Proving the ground-state spin of a seven-site cluster with 11 bonds as a site energy varies

The seven sites have one orbital each, and the 11 bonds are 1–2–…–7, 2–5, 2–6, 2–7, 3–6 and 4–7. The Hamiltonian is H = −t Σ hᵢⱼ + U Σ nᵢ↑nᵢ↓, where hᵢⱼ = Σσ (c†ᵢσ cⱼσ + h.c.) hops along a bond. Here t = −1 and U = 6, so energies are in units of |t|.

Let H(λ) be this Hamiltonian with the energy of sites 3, 5 and 7 raised by λ. E(S) is the finite model's lowest energy with eight electrons and total spin S. Which spin is lowest at each point of 3 ≤ λ ≤ 6?

Lower bounds are rounded down, intervals where the spin is proved are rounded inwards, and those that contain a crossing outwards. Percentages come from the printed intervals.

Values on a grid prove nothing in between, but each E is a minimum of functions linear in λ, and so is concave. It therefore lies above the chord through any two lower bounds, between their points, and below the straight line ⟨H(λ)⟩ of any one trial state, whose slope is that state's occupation of the shifted sites. The lower bounds below come from verified Cholesky factorizations (the numbers of multiplets are 490 for S = 0 and 588 for S = 1; 1.0 s in all), and the lines from the lowest state at each point, rounded upwards.

λ | E(0) ≥ | line above E(0) | E(1) ≥ | line above E(1) | other spins ≥
3 | 10.1498 | 1.3608 + 2.9297λ | 10.0678 | 1.3187 + 2.9164λ | 10.3200
4 | 13.0336 | 1.682 + 2.838λ | 12.9369 | 1.6506 + 2.8216λ | 13.2220
4.8 | 15.2570 | 4.6409 + 2.2118λ | 15.1633 | 1.9917 + 2.7441λ | 15.4664
5 | 15.6922 | 4.9815 + 2.1422λ | 15.7101 | 2.0883 + 2.7244λ | 16.0167
5.5 | 16.7263 | 5.7222 + 2.0008λ | 16.7658 | 6.0124 + 1.9552λ | 17.3732
6 | 17.6979 | 6.3628 + 1.8893λ | 17.7200 | 6.5425 + 1.863λ | 18.7025

The lines above E(1) from λ = 3 and 4 meet at λ ≈ 3.50105, at a height of 11.5292. The nearest rival chord, under E(0), is at 11.5947 there and clears both ends too, so S = 1 on that whole interval. Between λ = 4.8 and 5, the chord under E(0) minus the line 1.9917 + 2.7441λ above E(1) goes from 0.09362 to −0.0200, which gives S = 1 from 4.8 up to 4.964. Between λ = 5 and 4.8, the chord under E(1) minus the line 4.9815 + 2.1422λ above E(0) goes from 0.0176 to −0.10076, which gives S = 0 from 5 down to 4.9703. The points were chosen one at a time, each near the middle of a long stretch that was still open. Using every interval's chords and the lines from its two ends, they decide this much:

point added | proved | share of the range left open
3 and 6 | S = 1 on (3, 3.2); S = 0 on (5.97, 6) | 92%
4 | S = 1 on (3, 4.19); S = 0 on (5.96, 6) | 59%
5 | S = 1 on (3, 4.72); S = 0 on (4.98, 5.13) and (5.83, 6) | 32%
5.5 | S = 1 on (3, 4.72); S = 0 on (4.98, 6) | 8.7%
4.8 | S = 1 on (3, 4.9669); S = 0 on (4.9703, 6) | 0.11%

The triplet and the singlet cross somewhere in 4.9669 ≤ λ ≤ 4.9703. At λ = 5 their lines' slopes are 2.7244 and 2.1422, so raising λ favours the singlet.